Bounds on the pair-binding energy of a seven-site cluster with 10 bonds in the attractive Hubbard model

The seven sites have one orbital each, and the 10 bonds are 1–2–…–7, 1–6, 1–7, 2–7 and 3–5. The Hamiltonian is H = −t Σ hᵢⱼ + U Σ nᵢ↑nᵢ↓, where hᵢⱼ = Σσ (c†ᵢσ cⱼσ + h.c.) hops along a bond. Here t = 1 and U = −8, so energies are in units of t.

E(N) is the lowest energy of this finite lattice model with N electrons and any spin. We bound Δ = E(8) + E(6) − 2E(7).

Bounds are rounded outwards (lower ones down, upper ones up, after a tiny safety margin that can shift even round values). Differences and percentages come from the printed numbers.

The one-electron levels are −2.911, −1.799, −0.618, 0.799, 1, 1.618 and 1.911, so seven free electrons leave an open shell, with one in the orbital at 0.799. Site by site, the frontier orbital is (0.24, −0.22, −0.31, 0.77, −0.31, −0.22, 0.24) at 0.799.

energy | N = 6 | N = 7 | N = 8 | second difference
free electrons | −10.656 | −9.857 | −9.058 | 0.000
least interaction energy | −24 | −24 | −32 | −8
best determinant found (upper bounds) | −26.144 | −27.512 | −33.801 | −4.921
Lanczos vector (upper bounds) | −27.169 | −28.712 | −34.766 | −4.511

The Lanczos vectors have spins 0, 1/2 and 0. To prove Δ < 0, a lower bound on E(7) must exceed the mean of its neighbours' upper bounds, −30.9675. For each N we minimize ⟨H⟩ over moments for which ⟨A†B⟩ is a positive semidefinite matrix and ⟨A†(Σnᵢ − N)⟩ = 0, averaging over the four permutations of the sites that preserve H, and verify the dual solution in interval arithmetic. For N = 7 every multiplet has a member with total Sᶻ = ½, so that is fixed too. Rung 0 draws A and B from 1, cᵢσ, nᵢ, nᵢ↑nᵢ↓, cᵢ↑cᵢ↓ and the spins Sᵢ, and each later rung adds a family, all together with adjoints, spin-rotated images and i ↔ j.

rung | added | most moments | seconds | E(6) ≥ | E(7) ≥ | E(8) ≥ | Δ ≥ | Δ ≤
0 | – | 133 | 0.1 | −34.657 | −33.857 | −41.058 | −18.291 | 5.779
1 | nᵢ↓cᵢ↑ on the 7 sites | 187 | 0.2 | −27.948 | −30.064 | −35.675 | −6.199 | −1.807
2 | c†ⱼ↓cᵢ↑cᵢ↓ on the 10 bonds | 416 | 0.3 | −27.813 | −29.723 | −35.409 | −5.798 | −2.489
3 | nᵢcⱼ↑ on the 10 bonds | 747 | 0.8 | −27.364 | −29.238 | −34.945 | −4.885 | −3.459
4 | c†c and cc on all 21 pairs (the D, Q and G conditions) | 1170 | 2.0 | −27.345 | −29.196 | −34.919 | −4.840 | −3.543
5 | c†ₖ↓cᵢ↑cᵢ↓ on the 9 pairs i, k two bonds apart | 1489 | 3.2 | −27.302 | −29.138 | −34.887 | −4.765 | −3.659
6 | nᵢcₖ↑ on the 9 pairs i, k two bonds apart | 1689 | 6.3 | −27.269 | −29.099 | −34.871 | −4.716 | −3.737
7 | Sᶻᵢcⱼ↑ + S⁻ᵢcⱼ↓ on the 10 bonds | 2289 | 11 | −27.249 | −29.025 | −34.852 | −4.677 | −3.885

Rung 1 is the first to prove Δ < 0, so no chemical potential makes N = 7 the ground state. Moving one electron between two separate copies that hold 7 each lowers their total energy by 3.885 to 4.677. Rung 3 shows that the determinants' −4.921 is too low. The last brackets on the three energies are 0.080, 0.313 and 0.086 wide, which makes that on Δ 0.792 wide, or 18% of the trial states' |Δ|.

Rung 7 gives these bounds when it is told less about the sector. With only the mean number fixed, it admits an equal mixture of 6 and 8 electrons, so no list of operators could prove Δ < 0.

rung 7 with | E(6) ≥ | E(7) ≥ | E(8) ≥ | Δ ≥ | Δ ≤
no condition on Sᶻ | −27.249 | −31.104 | −34.852 | −4.677 | 0.273
only ⟨Σnᵢ⟩ = N | −27.251 | −31.107 | −34.853 | −4.680 | 0.279

These are some of the last rung's uncertified moments, with the symmetry-averaged trial states' in brackets.

moment | N = 6 | N = 7 | N = 8
⟨n₁⟩ | 0.607 (0.578) | 0.757 (0.667) | 0.950 (0.881)
⟨n₂⟩ | 1.168 (1.236) | 1.228 (1.383) | 1.261 (1.267)
⟨n₃⟩ | 0.876 (0.850) | 0.966 (0.768) | 1.084 (1.103)
⟨n₄⟩ | 0.697 (0.672) | 1.097 (1.364) | 1.409 (1.499)
Σ⟨nᵢ↑nᵢ↓⟩ | 2.628 (2.629) | 2.800 (2.762) | 3.704 (3.707)

Around other electron numbers, rung 7 gives:

N | E(N) ≥ | E(N) ≤ | Δ ≥ | trial Δ | Δ ≤
3 | −12.178 | −12.177 | – | – | –
4 | −18.909 | −18.894 | 4.571 | 4.740 | 4.770
5 | −21.039 | −20.871 | −4.416 | −4.321 | −3.985
6 | −27.249 | −27.169 | 4.274 | 4.755 | 4.915
7 | −29.025 | −28.712 | −4.677 | −4.511 | −3.885
8 | −34.852 | −34.766 | 4.240 | 4.795 | 4.967
9 | −36.267 | −36.025 | −4.934 | −4.823 | −4.339
10 | −42.132 | −42.107 | 4.821 | 5.067 | 5.117
11 | −43.126 | −43.122 | – | – | –